The order of the low levels of H₆⁴⁺ (centred pentagon, R = 3 bohr)

Two electrons move in the continuum around fixed nuclei: H(2), H(3), H(4), H(5) and H(6) go round a regular pentagon, at a distance R from H(1) at its centre, where R = 3. In atomic units Ĥ = h₁ + h₂ + 1/r₁₂, with h = −∇²/2 − 1/r_H(1) − 1/r_H(2) − 1/r_H(3) − 1/r_H(4) − 1/r_H(5) − 1/r_H(6). Energies omit the nuclear repulsion, 5·1/3 + 5·1/3.527 + 5·1/5.706 ≈ 3.961. The point group is D5h, with H(1) at (0, 0, 0) and H(2) at (3.00, 0, 0) and the others placed by symmetry. Levels are numbered 1¹A₁′, 2¹A₁′, … in each sector. How much of their order can be proved?

Bounds are rounded outwards (lower ones down, upper ones up). Gaps come from the printed numbers.

The states of h below −0.8 are counted by the eigenvalues above 1 of its Birman–Schwinger kernel. Expanding that in 1224 Sturmians, with a bound on the rest, shows that eigenvalue number 26 is at most 0.983, so there are only 25: 4×a₁′ + 4×e₁′ + 3×e₂′ + 3×a₂″ + e₁″ + e₂″. Gaussian orbitals |i⟩ approximate those, and e₁″ + e₁′ + e₂′ + a₁′ more allow for correlation. Bounds on their residuals prove h ≥ Σ eᵢ|i⟩⟨i| − 0.8(1 − P), where P projects on all 32. These are the main ones used below, with their radius about the centre of charge, their mean inverse distance from each kind of centre (which shows where they sit) and their e:

orbital | √⟨r²⟩ | ⟨1/r_H(1)⟩ | ⟨1/r_H(2)⟩ | e
1a₁′ | 1.77 | 0.96 | 0.35 | −2.1876
1e₁′ | 2.87 | 0.41 | 0.40 | −1.8301
2a₁′ | 2.96 | 0.63 | 0.39 | −1.6710
1e₂′ | 3.21 | 0.34 | 0.43 | −1.6209
1a₂″ | 2.7 | 0.46 | 0.29 | −1.4478
1e₁″ | 3.5 | 0.33 | 0.28 | −1.1775

Without repulsion a configuration has its bare energy, the sum of its e. A state with an electron outside P is only known to lie above −2.1876 − 0.8 = −2.9876, a ceiling on every bound from these orbitals. Bazley's projection restores part of the repulsion: by Cauchy–Schwarz, 1/r₁₂ is at least the operator that is (Q r₁₂ Q)⁻¹ on a set Q of configurations and 0 elsewhere, so that replacement lowers every level. Here Q holds all 1024 products, and the true Ĥ in the same space gives upper bounds (15 s). Each gap is relative to the level's distance below the one-electron ion at −2.187.

level | leading configuration (uncertified) | its bare energy | lower | upper | gap
1¹A₁′ | (1a₁′)² 84% | −2.1876 − 2.1876 = −4.3752 | −3.905 | −3.889 | 0.94%
1³E₁′ | 1a₁′ 1e₁′ 96% | −2.1876 − 1.8301 = −4.0177 | −3.717 | −3.711 | 0.39%
1¹E₁′ | 1a₁′ 1e₁′ 93% | −2.1876 − 1.8301 = −4.0177 | −3.633 | −3.620 | 0.91%
1³A₁′ | 1a₁′ 2a₁′ 98% | −2.1876 − 1.6710 = −3.8586 | −3.540 | −3.530 | 0.74%
1¹E₂′ | 1a₁′ 1e₂′ 78% | −2.1876 − 1.6209 = −3.8085 | −3.521 | −3.513 | 0.60%
1³E₂′ | 1a₁′ 1e₂′ 97% | −2.1876 − 1.6209 = −3.8085 | −3.510 | −3.500 | 0.76%
2¹A₁′ | 1a₁′ 2a₁′ 49% | −2.1876 − 1.6710 = −3.8586 | −3.440 | −3.408 | 2.6%
1³A₂′ | (1e₁′)² 97% | −1.8301 − 1.8301 = −3.6602 | −3.389 | −3.384 | 0.42%
2¹E₂′ | (1e₁′)² 71% | −1.8301 − 1.8301 = −3.6602 | −3.337 | −3.323 | 1.2%
1³A₂″ | 1a₁′ 1a₂″ 95% | −2.1876 − 1.4478 = −3.6354 | −3.306 | −3.296 | 0.90%
3¹A₁′ | (1e₁′)² 56% | −1.8301 − 1.8301 = −3.6602 | −3.296 | −3.273 | 2.1%
1¹A₂″ | 1a₁′ 1a₂″ 89% | −2.1876 − 1.4478 = −3.6354 | −3.256 | −3.237 | 1.8%
2³E₁′ | 1e₁′ 2a₁′ 83% | −1.8301 − 1.6710 = −3.5011 | −3.246 | −3.238 | 0.76%
2¹E₁′ | 1e₁′ 2a₁′ 49% | −1.8301 − 1.6710 = −3.5011 | −3.235 | −3.228 | 0.67%
2³E₂′ | 1e₁′ 1e₂′ 95% | −1.8301 − 1.6209 = −3.4510 | −3.233 | −3.228 | 0.48%
3³E₁′ | 1e₁′ 1e₂′ 85% | −1.8301 − 1.6209 = −3.4510 | −3.172 | −3.163 | 0.92%
3¹E₂′ | 1e₁′ 1e₂′ 53% | −1.8301 − 1.6209 = −3.4510 | −3.125 | −3.113 | 1.3%
3¹E₁′ | (1e₂′)² 40% | −1.6209 − 1.6209 = −3.2418 | −3.099 | −3.083 | 1.8%
1¹E₁″ | 1a₁′ 1e₁″ 79% | −2.1876 − 1.1775 = −3.3651 | −3.093 | −3.085 | 0.89%
1³E₁″ | 1a₁′ 1e₁″ 93% | −2.1876 − 1.1775 = −3.3651 | −3.085 | −3.074 | 1.2%

The same calculation puts every other level at −3.055 or above, so exactly 4·1 + 7·2 + 3·3 + 6·6 = 63 states lie lower, counting each level's spin and spatial degeneracy. The proved order is 1¹A₁′ < 1³E₁′ < 1¹E₁′ < 1³A₁′ < 1¹E₂′ < 1³E₂′ < 2¹A₁′ < 1³A₂′ < 2¹E₂′ < {1³A₂″, 3¹A₁′} < {1¹A₂″, 2³E₁′} < {2¹E₁′, 2³E₂′} < 3³E₁′ < 3¹E₂′ < {3¹E₁′, 1¹E₁″, 1³E₁″}, with overlapping enclosures in braces.

Separate Temple–Lehmann bounds with correlated Gaussians narrow 1¹A₁′ to [−3.8926518, −3.8926109], 1³E₁′ to [−3.712538, −3.712434], 1¹E₁′ to [−3.623624, −3.623417], 2¹A₁′ to [−3.41550, −3.41524] and 3¹A₁′ to [−3.27954, −3.27906]. That sharpens the order to 1¹A₁′ < 1³E₁′ < 1¹E₁′ < 1³A₁′ < 1¹E₂′ < 1³E₂′ < 2¹A₁′ < 1³A₂′ < 2¹E₂′ < 1³A₂″ < 3¹A₁′ < {1¹A₂″, 2³E₁′} < {2¹E₁′, 2³E₂′} < 3³E₁′ < 3¹E₂′ < {3¹E₁′, 1¹E₁″, 1³E₁″}.

Where one configuration makes up at least half of both a triplet and a singlet of the same symmetry, the best of these enclosures test Hund's rule. The means are those of the pure configuration in each spin:

configuration | levels | ⟨r₁₂⟩ | ⟨1/r₁₂⟩ | singlet − triplet | lower level
1a₁′ 1e₁′ | 1³E₁′, 1¹E₁′ | 3.52, 2.78 | 0.325, 0.451 | [0.088810, 0.089121] | triplet
1a₁′ 1e₂′ | 1³E₂′, 1¹E₂′ | 3.50, 3.42 | 0.320, 0.363 | [−0.021, −0.003] | singlet
1a₁′ 1a₂″ | 1³A₂″, 1¹A₂″ | 3.20, 2.78 | 0.363, 0.461 | [0.040, 0.069] | triplet
1e₁′ 1e₂′ | 2³E₂′, 3¹E₂′ | 4.87, 3.06 | 0.228, 0.460 | [0.103, 0.120] | triplet
1a₁′ 1e₁″ | 1³E₁″, 1¹E₁″ | 3.70, 3.66 | 0.310, 0.331 | [−0.019, 0.000] | undecided